A waveguide of width 3 with two bulges

x | 0 | 2 | 6 | 10 | 14 | 16 | 20 | 24
ceiling | 3 | 1 | 1 | 4 | 1 | 1 | 4 | 3
floor | 0 | 0 | 0 | 0 | 0 | 0 | 0 | 0

Two hard walls run straight between these heights, and level beyond them. Bound the eigenvalues λₙ of −∇² below the continuum.

Bounds are rounded outwards (lower ones down, upper ones up), and all levels with the potential V are rounded down. Gaps and percentages come from the printed numbers.

The continuum's edge is π²/9 = 1.096623. A cross-section of width w costs at least V = π²/w², so the lowest level of −f″ + Vf is a lower bound. Trial states f(x) times the local transverse ground state instead see W = V + (π²(a² + ab + b²)/3 + (a − b)²/4)/w², where a and b are the floor's and ceiling's slopes. So every level of −f″ + Wf is an upper bound (Born–Huang).

x | w | a, b | Ww²
0 to 2 | 3 to 1 | 0, −1 | 4π²/3 + 1/4 = 13.41
2 to 6 | 1 | 0, 0 | π² = 9.870
6 to 10 | 1 to 4 | 0, 3/4 | 19π²/16 + 9/64 = 11.86
10 to 14 | 4 to 1 | 0, −3/4 | 19π²/16 + 9/64 = 11.86
14 to 16 | 1 | 0, 0 | π² = 9.870
16 to 20 | 1 to 4 | 0, 3/4 | 19π²/16 + 9/64 = 11.86
20 to 24 | 4 to 3 | 0, −1/4 | 49π²/48 + 1/64 = 10.09

At the energy edge − κ², the solution that decays on the left starts with f′/f = κ. By Sturm, a level lies lower exactly if f has a node or ends with f′/f < −κ. In unit steps, integrate with each step's least V at κ = 0.5, and with its largest W at κ = 0.22. The integration carries unrounded values.

to x | w there | least V | f′/f | largest W | f′/f
1 | 2 | 1.097 | 0.500 | 3.352 | 1.413
2 | 1 | 2.467 | 1.189 | 13.409 | 3.513
3 | 1 | 9.870 | 2.997 | 9.870 | 2.971
4 | 1 | 9.870 | 3.004 | 9.870 | 2.970
5 | 1 | 9.870 | 3.004 | 9.870 | 2.970
6 | 1 | 9.870 | 3.004 | 9.870 | 2.970
7 | 7/4 | 3.223 | 1.588 | 11.861 | 3.288
8 | 5/2 | 1.579 | 0.954 | 3.873 | 1.719
9 | 13/4 | 0.934 | 0.539 | 1.898 | 1.014
10 | 4 | 0.617 | 0.183 | 1.123 | 0.546
11 | 13/4 | 0.617 | −0.055 | 1.123 | 0.404
12 | 5/2 | 0.934 | 0.032 | 1.898 | 0.814
13 | 7/4 | 1.579 | 0.610 | 3.873 | 1.641
14 | 1 | 3.223 | 1.482 | 11.861 | 3.285
15 | 1 | 9.870 | 2.999 | 9.870 | 2.971
16 | 1 | 9.870 | 3.004 | 9.870 | 2.970
17 | 7/4 | 3.223 | 1.588 | 11.861 | 3.288
18 | 5/2 | 1.579 | 0.954 | 3.873 | 1.719
19 | 13/4 | 0.934 | 0.539 | 1.898 | 1.014
20 | 4 | 0.617 | 0.183 | 1.123 | 0.546
21 | 15/4 | 0.617 | −0.055 | 0.718 | 0.108
22 | 7/2 | 0.702 | −0.220 | 0.824 | −0.121
23 | 13/4 | 0.806 | −0.337 | 0.955 | −0.248
24 | 3 | 0.934 | −0.374 | 1.121 | −0.234

The first ends above −0.5 with no node, so no level is below 0.8466. The second ends below −0.22, so λ₁ ≤ 1.049. These and finer steps give these levels, where with V only the first is a bound:

step | levels with V | with W
1 | 0.8527, 0.9941 | 1.0470
1/4 | 0.9041 | 0.9853
1/32 | 0.9210 | 0.9683

Cutting off a lead 1.5 widths down with a Robin wall of coefficient κ leaves a tail that costs at least its threshold minus κ². So λₙ is at least the smaller of that and the cut region's n-th level, which finite elements bound by Lehmann–Goerisch. The same functions, with tails that decay at the rate κ, give upper bounds. Binding is the edge minus the upper bound.

n | κ | lower | upper | binding/edge | gap/binding
1 | 0.3768 | 0.954607 | 0.954608 | 13.0% | 0.00070%

Neumann cuts at x = 0 and 24 leave level 2 at or above 1.282, so exactly one level lies below the edge. Of the binding energy of λ₁, in steps of 1/32, V gives 124%, and W gives 90%.